Bounds on BH₃⁶⁺ (triangle with a long tail, R = 1.25 bohr) carried over from other molecules

Two electrons move in the continuum around fixed nuclei: H(1), H(2) and B form an equilateral triangle of side R, and H(3) is a distance 2R beyond B, on the line from the triangle's centre, where R = 1.25. In atomic units Ĥ = h₁ + h₂ + 1/r₁₂, with h = −∇²/2 − 1/r_H(1) − 1/r_H(2) − 5/r_B − 1/r_H(3). Energies omit the nuclear repulsion, 1/1.25 + 2·5/1.25 + 5/2.5 + 2·1/3.637 ≈ 11.350. The point group is C2v, with H(1) at (0, 0.63, −1.12), H(2) at (0, −0.63, −1.12), B at (0, 0, −0.04) and H(3) at (0, 0, 2.46). How well do certified results for other charges and sizes bound the energy E of its lowest singlet and triplet, with no new integral?

Bounds are rounded outwards (lower ones down, upper ones up), with L/κ and its weighted sum rounded down. Percentages come from the printed numbers.

Let another molecule have the certified lower bound L, and fit on some of these centres when enlarged κ times. Scaling gives κT − ΣZ/r + 1/r₁₂ ≥ L/κ with its charges Z, where T is the kinetic energy. Averaging over equivalent placings shares those charges out. From a library of solved molecules of comparable charge and size, a linear program picks some, with weights w that use no more repulsion than Ĥ has (Σw ≤ 1), and leave a share t = 1 − Σwκ ≥ 0 of T. If charges totalling z are missing once w is rounded down, they and tT are bounded like a hydrogenic atom, which costs z²/t for singlets and 5z²/(8t) for triplets. Then E is at least Σ wL/κ less that cost. Each row names a molecule, its charges and the centres that it is put on, and κ is the first two centres' distance here over that in the molecule (rounded up if irrational). The linear program is run with molecules of up to two, three and then four centres, and a run is left out if it closes under a tenth of the remaining gap to the direct upper bound below.

singlets of diatomics | L | κ | Z at H(1) | Z at B | Z at H(3) | L/κ | w
BeHe⁴⁺ (4, 2) on B, H(3) | −14.991 | 2.5/3 = 5/6 | 0 | 4 | 2 | −17.990 | 2/7
BeLi⁵⁺ (4, 3) on B, H(1) | −18.705 | 1.25/1.25 = 1 | 1.5 | 4 | 0 | −18.705 | 2/21
BHe⁵⁺ (5, 2) on B, H(1) | −25.252 | 1.25/1.25 = 1 | 1 | 5 | 0 | −25.252 | 2/7
BLi⁶⁺ (5, 3) on B, H(3) | −24.434 | 2.5/2.5 = 1 | 0 | 5 | 3 | −24.434 | 1/7
NC¹¹⁺ (7, 6) on B, H(1) | −56.939 | 1.25/1 = 1.25 | 3 | 7 | 0 | −45.552 | 4/21
weighted sum |  | 1 | 1 | 5 | 1 | −26.3035 | 1

No charge is missing, so E ≥ −26.3035.

singlets of up to three centres | L | κ | Z at H(1) | Z at B | Z at H(3) | L/κ | w
NeHe¹⁰⁺ (10, 2) on B, H(3) | −97.108 | 2.5/1.25 = 2 | 0 | 10 | 2 | −48.554 | 1/38
BHe⁵⁺ (5, 2) on B, H(1) | −25.252 | 1.25/1.25 = 1 | 1 | 5 | 0 | −25.252 | 7/19
BLi⁶⁺ (5, 3) on B, H(3) | −24.434 | 2.5/2.5 = 1 | 0 | 5 | 3 | −24.434 | 6/19
NC¹¹⁺ (7, 6) on B, H(1) | −56.939 | 1.25/1 = 1.25 | 3 | 7 | 0 | −45.552 | 1/19
BeHe₂⁶⁺ (4, 2, 2) on B, H(1), H(2) | −19.072 | 1.25/1.5 = 5/6 | 2 | 4 | 0 | −22.887 | 9/38
weighted sum |  | 1 | 1 | 5 | 1 | −26.1152 | 1

No charge is missing, so E ≥ −26.1152. From above, the library's best singlet trial function for this shape, that of BeH₃⁵⁺ (1, 1, 4, 1) on H(1), H(2), B, H(3), with κ = 1, has T ≤ 13.591, 1/r₁₂ ≤ 2.181 and Σ1/r ≥ 1.633 at H(1)/H(2), 7.348 at B and 0.792 at H(3), so E ≤ 13.591 + (2.181 − 2·1.633 − 5·7.348 − 0.792) ≤ −25.026.

triplets of diatomics | L | κ | Z at H(1) | Z at B | Z at H(3) | L/κ | w
BeLi⁵⁺ (4, 3) on B, H(1) | −17.246 | 1.25/1.25 = 1 | 1.5 | 4 | 0 | −17.246 | 2/9
BHe⁵⁺ (5, 2) on B, H(1) | −19.284 | 1.25/1.25 = 1 | 1 | 5 | 0 | −19.284 | 2/9
BLi⁶⁺ (5, 3) on B, H(3) | −19.815 | 2.5/2.5 = 1 | 0 | 5 | 3 | −19.815 | 1/3
CBe⁸⁺ (6, 4) on B, H(1) | −33.279 | 1.25/1.25 = 1 | 2 | 6 | 0 | −33.279 | 2/9
weighted sum |  | 1 | 1 | 5 | 1 | −22.1182 | 1

No charge is missing, so E ≥ −22.1182.

triplets of up to three centres | L | κ | Z at H(1) | Z at B | Z at H(3) | L/κ | w
NeHe¹⁰⁺ (10, 2) on B, H(3) | −64.282 | 2.5/1.25 = 2 | 0 | 10 | 2 | −32.141 | 1/12
BHe⁵⁺ (5, 2) on B, H(3) | −17.010 | 2.5/2.5 = 1 | 0 | 5 | 2 | −17.010 | 5/12
BeHe₂⁶⁺ (4, 2, 2) on B, H(1), H(2) | −16.367 | 1.25/1.5 = 5/6 | 2 | 4 | 0 | −19.641 | 5/12
BHe₂⁷⁺ (5, 2, 2) on B, H(1), H(2) | −21.718 | 1.25/1.5 = 5/6 | 2 | 5 | 0 | −26.062 | 1/12
weighted sum |  | 1 | 1 | 5 | 1 | −20.1215 | 1

No charge is missing, so E ≥ −20.1215. From above, the library's best triplet trial function for this shape, that of BeH₃⁵⁺ (1, 1, 4, 1) on H(1), H(2), B, H(3), with κ = 1, has T ≤ 10.217, 1/r₁₂ ≤ 0.846 and Σ1/r ≥ 2.075 at H(1)/H(2), 4.981 at B and 0.691 at H(3), so E ≤ 10.217 + (0.846 − 2·2.075 − 5·4.981 − 0.691) ≤ −18.683.

Solving this system directly shows the losses. In brackets is each bound's distance from the direct upper bound, relative to the ionization energy (the ion's ground energy, from a separate trial function, less this level's upper bound: −14.504 + 26.041 = 11.537 for ¹A₁, −14.504 + 19.249 = 4.745 for ³A₁):

spin | direct enclosure | direct, without electron repulsion | carried lower bounds | carried upper bound
singlet | [−26.0410414, −26.0410264] | −29.016 (26%) | −26.3035 (2.3%), −26.1152 (0.64%) | −25.026 (8.8%)
triplet | [−19.249258, −19.249022] | −20.267 (21%) | −22.1182 (60%), −20.1215 (18%) | −18.683 (12%)

The carried bounds alone put the triplet at least 4.9045 above the singlet.